A one-dimensional cluster A₂B₂C with contact forces

The real line holds two bosons A of mass 3, two bosons B of mass 3 and one particle C of mass 4. H = Σpᵢ²/2mᵢ + Σgᵢⱼδ(xᵢ − xⱼ) over ten pairs (ħ = 1), where g(AA) = −3, g(AB) = −1, g(AC) = 1, g(BB) = −2 and g(BC) = −2. Is A₂B₂C stable, and where is the bottom E of its spectrum?

Decimal bounds, including those on the margin of stability, are rounded outwards (lower ones down, upper ones up). Percentages come from the printed bounds.

A pair of reduced mass μ has the cusp exp(−κ|x|), with κ = −μg: κ(AA) = 3 × 3/2 = 9/2, κ(AB) = 1 × 3/2 = 3/2, κ(AC) = −1 × 12/7 = −12/7, κ(BB) = 2 × 3/2 = 3 and κ(BC) = 2 × 12/7 = 24/7. So A₂ is bound at −½ × 9/2 × 3 = −27/4, AB is bound at −½ × 3/2 × 1 = −3/4, B₂ is bound at −½ × 3 × 2 = −3 and BC is bound at −½ × 24/7 × 2 = −24/7.

Hall–Post: the internal kinetic energy is the sum of the pairs' relative ones with weights (mᵢ + mⱼ)/16, and each weight divides that pair's energy. Dropping the AC repulsion leaves E ≥ −(27/4)/(3/8) − 4 × (3/4)/(3/8) − 3/(3/8) − 2 × (24/7)/(7/16) = −2434/49 ≥ −49.6735.

Barta: E is at least the least Hψ/ψ of any positive ψ. The product ψ of the ten cusps cancels every δ, and decays in each gap at the rate a = Σκ of the pairs spanning it. With vᵢ = −∂ᵢ ln ψ/mᵢ, the 16 orderings up to reflection have
ordering | a | v | Hψ/ψ = −Σ½mv² | probability, rounded to sum to 1
AABBC | 81/14, 18/7, 6, 24/7 | −27/14, 15/14, −8/7, 6/7, 6/7 | −2319/196 | 0.4122
AABCB | 81/14, 18/7, 6, 66/7 | −27/14, 15/14, −8/7, −6/7, 22/7 | −5007/196 | 0.1499
AACBB | 81/14, 18/7, 90/7, 66/7 | −27/14, 15/14, −18/7, 8/7, 22/7 | −7311/196 | 0.0699
ABABC | 81/14, 171/14, 6, 24/7 | −27/14, −15/7, 29/14, 6/7, 6/7 | −4209/196 | 0.0868
ABACB | 81/14, 171/14, 6, 66/7 | −27/14, −15/7, 29/14, −6/7, 22/7 | −6897/196 | 0.0316
ABBAC | 81/14, 171/14, 177/14, 24/7 | −27/14, −15/7, −1/7, 43/14, 6/7 | −5511/196 | 0.0412
ABBCA | 81/14, 171/14, 177/14, 81/14 | −27/14, −15/7, −1/7, 12/7, 27/14 | −4695/196 | 0.0244
ABCAB | 81/14, 171/14, 171/14, 66/7 | −27/14, −15/7, 0, 13/14, 22/7 | −5601/196 | 0.0155
ABCBA | 81/14, 171/14, 171/14, 81/14 | −27/14, −15/7, 0, 15/7, 27/14 | −4887/196 | 0.0126
ACABB | 81/14, 177/14, 90/7, 66/7 | −27/14, −12/7, −1/14, 8/7, 22/7 | −5535/196 | 0.0142
ACBAB | 81/14, 177/14, 171/14, 66/7 | −27/14, −12/7, 1/7, 13/14, 22/7 | −5409/196 | 0.0150
BAABC | 66/7, 171/14, 6, 24/7 | −22/7, −13/14, 29/14, 6/7, 6/7 | −4923/196 | 0.0532
BAACB | 66/7, 171/14, 6, 66/7 | −22/7, −13/14, 29/14, −6/7, 22/7 | −7611/196 | 0.0194
BABAC | 66/7, 171/14, 177/14, 24/7 | −22/7, −13/14, −1/7, 43/14, 6/7 | −6225/196 | 0.0253
BACAB | 66/7, 171/14, 171/14, 66/7 | −22/7, −13/14, 0, 13/14, 22/7 | −6315/196 | 0.0048
BBAAC | 66/7, 90/7, 177/14, 24/7 | −22/7, −8/7, 1/14, 43/14, 6/7 | −6351/196 | 0.0240
The least value, in BAACB, proves E ≥ −7611/196 ≥ −38.8317. The probabilities go as 1/Πa, halved for ABCBA and BACAB with no separate mirror image, and averaging with their unrounded values gives E ≤ −21.4290.

The v need not be a gradient. Squaring ∂ᵢ + mᵢvᵢ proves E ≥ −max Σ½mv² whenever the separation speeds of two neighbours, before and after their exchange, add up to at least −2g: 6 for AA, 2 for AB, −2 for AC, 4 for BB and 4 for BC. The optimum rounds to this, with v reversed and negated in mirror images.
ordering | v | Σ½mv²
AABBC | −2.87, 0.13, −1.11, 0.89, 2.23 | 25.3628
AABCB | −2.57, 0.43, −1.18, 0.28, 2.94 | 25.3955
AACBB | −1.85, 1.15, −1.92, 0.62, 2.62 | 25.3635
ABABC | −2.6, −1.91, 1.33, 0.81, 1.76 | 25.44485
ABACB | −2.02, −1.47, 2.14, −0.73, 2.32 | 25.37075
ABBAC | −2.31, −1.75, 0.25, 2.77, 0.78 | 25.4178
ABBCA | −2.1, −2.12, −0.12, 1.86, 1.85 | 25.43115
ABCAB | −2.06, −1.85, 0.08, 0.95, 2.88 | 25.3073
ABCBA | −2.09, −2.02, 0, 2.02, 2.09 | 25.3455
ACABB | −1.82, −1.45, −0.38, 1.08, 3.08 | 25.3694
ACBAB | −1.88, −1.71, 0.36, 0.9, 2.92 | 25.3488
BAABC | −2.86, −1.55, 1.45, 0.78, 1.64 | 25.3187
BAACB | −2.35, −0.9, 2.1, −0.86, 2.28 | 25.39055
BABAC | −2.64, −1.2, 0.15, 2.82, 0.65 | 25.42175
BACAB | −2.75, −0.96, 0, 0.96, 2.75 | 25.4523
BBAAC | −2.75, −0.75, −0.1, 2.9, 0.53 | 25.3793
In AACBB, for instance, AA has 2 × 3 = 6, AC has −3.07 + 1.07 = −2 with ACABB, CB has 2.54 + 1.46 = 4 with AABCB and BB has 2 × 2 = 4. Hence E ≥ −25.4523.

For an upper bound, let the rate in a gap depend freely on the two groups that it separates: a = 6.9 for A–AB₂C, 8.7 for B–A₂BC, 6 for C–A₂B₂, 5.2 for A₂–B₂C, 12.7 for AB–ABC, 13.2 for AC–AB₂, 12.1 for B₂–A₂C and 8.3 for BC–A₂B.
ordering | probability, rounded to sum to 1 | v | Σ½mv² | contacts Σga
AABBC | 0.1984 | −2.3, 17/30, −31/30, 23/30, 1.5 | 15.40 | −20.7 − 5.2 − 16.6 − 12 = −54.5
AABCB | 0.1368 | −2.3, 17/30, −31/30, −0.1, 2.9 | 22.65 | −20.7 − 5.2 − 16.6 − 17.4 = −59.9
AACBB | 0.0939 | −2.3, 17/30, −1.725, 17/15, 2.9 | 28.91 | −20.7 + 5.2 − 24.2 − 17.4 = −57.1
ABABC | 0.0812 | −2.3, −29/15, 22/15, 23/30, 1.5 | 22.15 | −6.9 − 12.7 − 8.3 − 12 = −39.9
ABACB | 0.0560 | −2.3, −29/15, 22/15, −0.1, 2.9 | 29.40 | −6.9 − 12.7 + 8.3 − 17.4 = −28.7
ABBAC | 0.0511 | −2.3, −29/15, −1/6, 2.4, 1.5 | 26.72 | −6.9 − 25.4 − 13.2 + 6 = −39.5
ABBCA | 0.0444 | −2.3, −29/15, −1/6, 1.575, 2.3 | 26.48 | −6.9 − 25.4 − 26.4 + 6.9 = −51.8
ABCAB | 0.0366 | −2.3, −29/15, 0, 4/3, 2.9 | 28.82 | −6.9 − 25.4 + 12.7 − 8.7 = −28.3
ABCBA | 0.0231 | −2.3, −29/15, 0, 29/15, 2.3 | 27.08 | −6.9 − 25.4 − 25.4 − 6.9 = −64.6
ACABB | 0.0370 | −2.3, −1.575, 11/30, 17/15, 2.9 | 27.64 | 6.9 + 13.2 − 12.1 − 17.4 = −9.4
ACBAB | 0.0352 | −2.3, −1.575, 1/6, 4/3, 2.9 | 28.22 | 6.9 − 26.4 − 12.7 − 8.7 = −40.9
BAABC | 0.0644 | −2.9, −4/3, 22/15, 23/30, 1.5 | 23.89 | −8.7 − 38.1 − 8.3 − 12 = −67.1
BAACB | 0.0444 | −2.9, −4/3, 22/15, −0.1, 2.9 | 31.14 | −8.7 − 38.1 + 8.3 − 17.4 = −55.9
BABAC | 0.0405 | −2.9, −4/3, −1/6, 2.4, 1.5 | 28.46 | −8.7 − 12.7 − 13.2 + 6 = −28.6
BACAB | 0.0145 | −2.9, −4/3, 0, 4/3, 2.9 | 30.56 | −8.7 + 12.7 + 12.7 − 8.7 = 8
BBAAC | 0.0425 | −2.9, −17/15, −11/30, 2.4, 1.5 | 27.88 | −17.4 − 12.1 − 39.6 + 6 = −63.1
The unrounded entries give E ≤ −24.1219, and sums of 3, 8 and 24 such functions, with identical particles told apart and then symmetrized, give −24.3729, −24.4949 and −24.5543 (2.5 s).

Against E ≤ −24.5543, relative gaps are 102% for Hall–Post, 58% for Barta and 3.4% for the unrounded v, whose bound is −25.3819 (40 ms). Dropping the AC repulsion lowers that to −29.735. Uncertified, the optimum's multipliers (and the trial state) give probability 0.126 (0.166) to AABBC, 0.127 (0.136) to AABCB and 0.130 (0.101) to AACBB, the trial state's three likeliest orderings, while ⟨δ⟩ is 5.03 (4.92) for AA, 3.15 (3.09) for AB, 1.29 (1.89) for AC, 4.45 (4.40) for BB and 4.18 (4.26) for BC.

The same bound on the fragments gives thresholds of at least −19.8912 for A₂ + B₂C, at least −18.2278 for C + A₂B₂, at least −14.6771 for A + AB₂C, at least −13.0879 for BC + A₂B, at least −12.3252 for B + A₂BC, at least −9.7501 for B₂ + A₂C, at least −5.6495 for AC + AB₂ and at least −4.5511 for AB + ABC. So A₂B₂C is stable, by at least 4.6631, or about 19% of |E|.